An electron in a nanocrystal of tetrahedral symmetry with 20 facets

In nm, the crystal is cut out by x + y − z ≤ 6, x + y + z ≤ 7 and 2x + y + z ≤ 10, with their images under permutations of x, y and z and changes of two signs. Bound the lowest eigenvalue λ of the continuum −∇² with hard walls, and the confinement energy 38.1λ/m meV for an effective mass of m = 0.25 electron masses.

Bounds are rounded outwards (lower ones down, upper ones up). Gaps, percentages and energies in meV come from the printed bounds.

facet | copies | corners | area | distance from (0, 0, 0) | copies×area/distance
x + y − z = 6 | 4 | (16/5, −2/5, −16/5), (1/2, 1/2, −5), (−2/5, 16/5, −16/5), (1/2, 5, −1/2), (16/5, 16/5, 2/5), (5, 1/2, −1/2) | 81√3/5 | 2√3 | 162/5
x + y + z = 7 | 4 | (3, 3, 1), (1, 3, 3), (3, 1, 3) | 2√3 | 7√3/3 | 24/7
2x + y + z = 10 | 12 | (5, −1/2, 1/2), (5, 1/2, −1/2), (16/5, 16/5, 2/5), (3, 3, 1), (3, 1, 3), (16/5, 2/5, 16/5) | 39√6/10 | 5√6/3 | 702/25

The volume is 648/5 + 56/3 + 156 = 4564/15, and a ball of that volume has a lower level (Faber–Krahn), so λ ≥ 0.5669. A trial state that is constant on scaled copies of the surface gives λ ≤ π²Σ(area/distance)/(3×volume) ≈ π²×63.909/(3×304.27), at most 0.6911.

The section at height z or −z has the area S = 64 − 18z² for 0 ≤ z ≤ 2/5, 196/3 − 20z/3 − 29z²/3 for 2/5 ≤ z ≤ 1/2, 68 − 52z/3 + z² for 1/2 ≤ z ≤ 1, 203/3 − 50z/3 + 2z²/3 for 1 ≤ z ≤ 3, 104/3 + 28z/3 − 13z²/3 for 3 ≤ z ≤ 16/5 and 120 − 44z + 4z² for 16/5 ≤ z ≤ 5. By Faber–Krahn in the plane it costs at least V = (2.4048255…)²π/S, so the lowest level of −f″ + Vf is a lower bound. With each slab's least V, integrate −f″ + Vf = 0.514f downwards from f(5) = 0:

down to z | largest S | V ≥ | −f′/f
4.75 | 1.250 | 14.5 | 5.10
4.5 | 3.000 | 6.05 | 2.96
4.25 | 5.250 | 3.46 | 2.15
4 | 8.000 | 2.27 | 1.70
3.75 | 11.25 | 1.61 | 1.39
3.5 | 15.00 | 1.21 | 1.16
3.25 | 19.25 | 0.943 | 0.985
3 | 23.67 | 0.767 | 0.842
2.75 | 26.875 | 0.676 | 0.729
2.5 | 30.17 | 0.602 | 0.635
2.25 | 33.54 | 0.541 | 0.554
2 | 37.00 | 0.491 | 0.482
1.75 | 40.54 | 0.448 | 0.415
1.5 | 44.17 | 0.411 | 0.353
1.25 | 47.88 | 0.379 | 0.293
1 | 51.67 | 0.351 | 0.235
0.75 | 55.563 | 0.326 | 0.177
0.5 | 59.58 | 0.304 | 0.119
0.25 | 62.88 | 0.288 | 0.061
0 | 64.00 | 0.283 | 0.0025

With no node and f still growing at the middle, λ ≥ 0.514. Among states even under x ↔ y and x ↔ −y, Liu's Crouzeix–Raviart bound (11870 faces) puts the first two levels above 0.559 and 1.04. Given the second, Lehmann–Goerisch turns each Ritz upper bound into a lower one, here with polynomials on 78 tetrahedra:

degree | functions | lower | upper | gap/upper | time
2 | 95 | 0.584 | 0.619 | 5.7% | 20 ms
3 | 330 | 0.6031 | 0.6042 | 0.18% | 50 ms
4 | 794 | 0.60362 | 0.60387 | 0.041% | 0.1 s
6 | 2721 | 0.603752 | 0.603794 | 0.0070% | 0.6 s

With 0.603752 ≤ λ ≤ 0.603794, the energy is 92.0118 to 92.0183 meV, of which Faber–Krahn proves 94% and the slices 85%. The lowest level that is odd under x ↔ y lies in [1.2149, 1.2163], by the same method, so it is 93.13 to 93.36 meV higher.